A particle in a wavy disc with the harmonics 2, 4 and 6

A hard wall follows (ρ cos t, ρ sin t), with ρ = 1 + 0.15 cos 2t − 0.05 cos 4t + 0.05 cos 6t. Bound the lowest eigenvalue λ of the continuum −∇² inside.

Bounds, including those on the sums u and v, are rounded outwards (lower ones down, upper ones up). Percentages come from the printed bounds.

The area is 1.01375π, so Faber–Krahn gives λ ≥ 5.704. In polar coordinates, these two sums solve −∇²ψ = k²ψ exactly, for k = 2.41 and 2.56:

u = J₀(2.41r) + 0.46 J₂(2.41r) cos 2θ − 1.6 J₄(2.41r) cos 4θ + 24 J₆(2.41r) cos 6θ − 200 J₈(2.41r) cos 8θ
v = J₀(2.56r) + 0.63 J₂(2.56r) cos 2θ − 1.6 J₄(2.56r) cos 4θ + 17 J₆(2.56r) cos 6θ − 110 J₈(2.56r) cos 8θ

Along the part of the wall that symmetry doesn't repeat, with each term rounded to three decimals and left out if that gives zero:

t | r | u on the wall | v on the wall
0° | 1.150 | −0.173 + 0.219 − 0.165 + 0.179 − 0.054 = 0.006 | −0.240 + 0.305 − 0.199 + 0.175 − 0.047 = −0.006
7.5° | 1.137 | −0.160 + 0.210 − 0.138 + 0.119 − 0.025 = 0.006 | −0.228 + 0.294 − 0.167 + 0.116 − 0.022 = −0.007
15° | 1.105 | −0.126 + 0.186 − 0.073 + 0.020 = 0.007 | −0.197 + 0.262 − 0.088 + 0.017 = −0.006
22.5° | 1.071 | −0.088 + 0.149 − 0.085 + 0.032 = 0.008 | −0.160 + 0.211 − 0.084 + 0.027 = −0.006
30° | 1.050 | −0.063 + 0.104 + 0.061 − 0.108 + 0.014 = 0.008 | −0.137 + 0.148 + 0.075 − 0.107 + 0.012 = −0.009
37.5° | 1.047 | −0.060 + 0.053 + 0.105 − 0.075 − 0.013 = 0.010 | −0.133 + 0.076 + 0.128 − 0.074 − 0.012 = −0.015
45° | 1.050 | −0.063 + 0.123 − 0.027 = 0.033 | −0.137 + 0.150 − 0.024 = −0.011
52.5° | 1.040 | −0.051 − 0.053 + 0.103 + 0.073 − 0.013 = 0.059 | −0.125 − 0.076 + 0.126 + 0.072 − 0.011 = −0.014
60° | 1.000 | −0.003 − 0.099 + 0.052 + 0.083 + 0.009 = 0.042 | −0.078 − 0.143 + 0.064 + 0.082 + 0.008 = −0.067
67.5° | 0.929 | 0.088 − 0.131 + 0.039 + 0.011 = 0.007 | 0.013 − 0.190 + 0.039 + 0.009 = −0.129
75° | 0.845 | 0.203 − 0.144 − 0.029 + 0.003 = 0.033 | 0.131 − 0.212 − 0.036 + 0.002 = −0.115
82.5° | 0.776 | 0.299 − 0.144 − 0.037 − 0.014 − 0.001 = 0.103 | 0.231 − 0.213 − 0.046 − 0.014 − 0.001 = −0.043
90° | 0.750 | 0.336 − 0.142 − 0.038 − 0.016 − 0.002 = 0.138 | 0.270 − 0.211 − 0.047 − 0.016 − 0.002 = −0.006

A fine grid with a bound on the second derivative proves u ≥ 0.0044 and v ≤ −0.0054 on the whole wall. As v(0) = 1, a nodal domain of v lies inside, so λ ≤ 2.56² = 6.5536. If u were negative somewhere inside, that nodal domain would have the level 2.41², and so by Faber–Krahn an area of at least 0.9957π. For r ≤ 0.15, |Jₘ(x)| ≤ (x/2)ᵐ/m! gives u ≥ J₀(0.3615) − 0.008 > 0. The remaining area 0.99125π is too small. So u is positive, and by Barta λ ≥ 2.41² = 5.8081. Linear programs for the coefficients, which must leave a margin for the gaps in the grid, give:

highest order | lower | upper | gap/upper | time
0 | 4.3 | 10.3 | 58% | 0.2 s
2 | 5.14 | 7.26 | 29% | 0.3 s
4 | 5.24 | 7.06 | 26% | 0.3 s
8 | 5.86 | 6.49 | 9.7% | 0.4 s
14 | 6.01 | 6.34 | 5.2% | 0.5 s
22 | 6.08 | 6.26 | 2.9% | 0.6 s
34 | 6.10 | 6.25 | 2.4% | 1.2 s

The best lower bound, 6.10, beats Faber–Krahn by 6.9%.